The transverse-field Ising model on a sawtooth ring of 3 triangles, at Γ = 1

With Pauli matrices on 6 sites, H = C − Γ Σ Xᵢ and C = Σ J ZᵢZⱼ over 9 bonds:
J = −1 on 1–2, 1–3, 1–5, 1–6, 2–3, 3–4, 3–5, 4–5, 5–6
Bound the lowest energy E₀.

Bounds are rounded outwards (lower ones down, upper ones up), and the values g(b) are rounded down before they are summed. Errors come from the printed bounds.

C is least, −9, in 2 configurations, such as all up. So −9 − 6×1 = −15 ≤ E₀ ≤ −9. Give each site half of its bonds' energy, of size at most ½Σ|J|. Xᵢ anticommutes with that, so E₀ ≥ −3×√(1² + 1²) − 3×√(1² + 2²) ≥ −10.951.

No off-diagonal element is positive, so E₀ ≥ min Hψ/ψ over configurations, for any ψ > 0 (Barta). Take ψ = r^(C/2) with r = 0.63. If flipping site i raises C by 2bᵢ, then Hψ/ψ = Σ g(bᵢ) with g(b) = −b/2 − 0.63ᵇ, which is at least −2.158 at b = 4, −1.397 at 2, −1 at 0, −1.52 at −2, −4.349 at −4. The worst configuration at each value of C:
C | configurations | down spins of the worst | Hψ/ψ
−9 | 2 | {} | 3g(4) + 3g(2) ≥ −10.665
−5 | 6 | {2} | g(4) + 4g(2) + g(−2) ≥ −9.266
−1 | 30 | {1} | 3g(2) + 2g(0) + g(−4) ≥ −10.54
3 | 26 | {1,4} | 4g(0) + g(−2) + g(−4) ≥ −9.869
So Barta's bound is E₀ ≥ −10.665.

The eigenvector certifies −10.13499 ≤ E₀ ≤ −10.13498. It has mean X ≈ 0.39, and weight ≈ 0.78 on the 2 minima of C. Optimized Barta and Rayleigh bounds, with sizes counted after symmetry, and errors from that upper end relative to the 1.13498 that it gains below −9:
  log ψ ∝ C (1 parameter): −10.645 (45%) and −10.015 (11%)
  a weight per bond (2 parameters): −10.455 (28%) and −10.015 (11%)
  + ZᵢZⱼ at distance 2 (4 parameters): −10.251 (10%) and −10.101 (3.0%)
  + any function of each bᵢ (6 parameters): −10.148 (1.1%) and −10.13414 (0.074%)
Minimizing ⟨H⟩ subject only to ⟨O†O⟩ ≥ 0 needs no enumeration. It gives −10.319 (16%; 14 moments) with O spanned by 1 and single Paulis, −10.319 (16%; 24 moments) with bond ZZ too and −10.1410 (0.53%; 92 moments, 0.1 s) with all bond strings.

The two simple lower bounds at other fields, each retuned:
Γ | anticommutation ≥ | r | Barta ≥ | E₀ ≤
0.25 | −9.14 | 0.43 | −9.17 | −9.07
3 | −20.31 | 0.8327 | −19.57 | −18.99
10 | −60.75 | 0.9493 | −60.42 | −60.24